Ising complete graph of six spins with a mode that reaches two spins

With Pauli matrices X, Y, Z, and no cut-off on the quanta, whose energy is the unit,
H = h + a†a + gV(a + a†), g = 0.8,
h = 0.25(X₁ + X₂ + X₃ + X₄ + X₅ + X₆) + 0.25(Z₁Z₂ + Z₁Z₃ + Z₁Z₄ + Z₁Z₅ + Z₁Z₆ + Z₂Z₃ + Z₂Z₄ + Z₂Z₅ + Z₂Z₆ + Z₃Z₄ + Z₃Z₅ + Z₃Z₆ + Z₄Z₅ + Z₄Z₆ + Z₅Z₆),
V = Z₁ + Z₅.
Enclose the lowest energy E.

Bounds are rounded outwards (lower ones down, upper ones up). Gaps come from the printed numbers.

h has the lowest level −1.837. With |A|² = A†A, dropping |a + gV|² leaves h − 0.64V² ≥ −3.992, where
V² = 2 + 2Z₁Z₅.
The bound ignores the commutators
C = [h, V] = −0.5i(Y₁ + Y₅),
D = [V, C] = −X₁ − X₅,
C†C = 0.5 + 0.5Y₁Y₅.

Eigenstates have ⟨[H, Va]⟩ = ⟨(C − V)a − gV²⟩ = 0. Adding cg times this and its adjoint turns the square into |a + g(1 − c)V − gcC|², and leaves h − g²[(1 + c²)V² − c(1 − c)D + c²C†C]. Its lowest level, a lower bound on E for any c, is at least −3.987 at c = 0.02, −3.985 at 0.03, −3.983 at 0.05, −3.991 at 0.1 and −4.016 at 0.15 (near the best of eleven values tried, 20 ms in all). For c = 0.05 the operator is
h − 0.6416V² + 0.0304D − 0.0016C†C = −1.284 + 0.2196(X₁ + X₅) + 0.25(X₂ + X₃ + X₄ + X₆) + 0.25(Z₁Z₂ + Z₁Z₃ + Z₁Z₄ + Z₁Z₆ + Z₂Z₃ + Z₂Z₄ + Z₂Z₅ + Z₂Z₆ + Z₃Z₄ + Z₃Z₅ + Z₃Z₆ + Z₄Z₅ + Z₄Z₆ + Z₅Z₆) − 0.0008Y₁Y₅ − 1.0332Z₁Z₅.

The adiabatic bound works with the coordinate q = (a + a†)/2 instead. The zero-point energy of an oscillator of frequency κ gives a†a ≥ (1 − κ²)q² − (1 − κ)/2, and what is left can be minimized at each q. The lowest level of h + 1.6qV is concave in q, so it lies above its chords, and its slope is at most 3.2 in size. At q = 0, ±0.25, …, ±2 it is at least −1.837, −2.29, −3.032, −3.81, −4.599, −5.392, −6.188, −6.984, −7.782. With κ = 0.1 the worst piece is −1.412 − 3.184q + 0.99q² − 0.45, at q ≈ 1.608, so E ≥ −4.423. A finer and wider grid gives −4.422 at κ = 0.1, and a coherent state at q = 1.5625 gives E ≤ −3.944.

Ritz gives −2.642 with 1 quantum, −3.201 with 2, −3.735 with 4 and −3.9427 with 8. From below, E ≥ x if every 64×64 pivot Fₙ = h + n − x − (n + 1)g²VFₙ₊₁⁻¹V is positive, where a completed square shows Fₙ ≥ n/2 for large n. With that and Ritz at 27 quanta, E is in [−3.9484824, −3.9484823] (0.1 s). Relative to the shift from h's level (≈ 2.11) the gaps are 2.1% (square), 1.6% (commutator) and 22% (adiabatic).

uncertified means | h | V² | D | C†C
lowest level at c = 0 | −1.50 | 3.89 | 0.55 | 0.27
at c = 0.05 | −1.48 | 3.92 | 0.48 | 0.28
Ritz state, with ⟨a†a⟩ ≈ 2.5 | −1.41 | 3.98 | 0.21 | 0.50

As g varies, with the lower bounds on the left:
g | square | commutator (c) | adiabatic (κ) | E | coherent state
0.2 | −1.915 | −1.908 (0.2) | −2.002 (0.7) | [−1.892, −1.891] | −1.836
0.4 | −2.231 | −2.214 (0.15) | −2.494 (0.35) | [−2.159, −2.158] | −2.088
0.6 | −2.923 | −2.909 (0.1) | −3.300 (0.15) | [−2.856, −2.855] | −2.842
0.8 | −3.992 | −3.983 (0.05) | −4.422 (0.1) | [−3.949, −3.948] | −3.944
1.2 | −7.154 | −7.150 (0.02) | −7.623 (0.05) | [−7.134, −7.133] | −7.133
1.6 | −11.621 | −11.618 (0.01) | −12.109 (0) | [−11.609, −11.608] | −11.606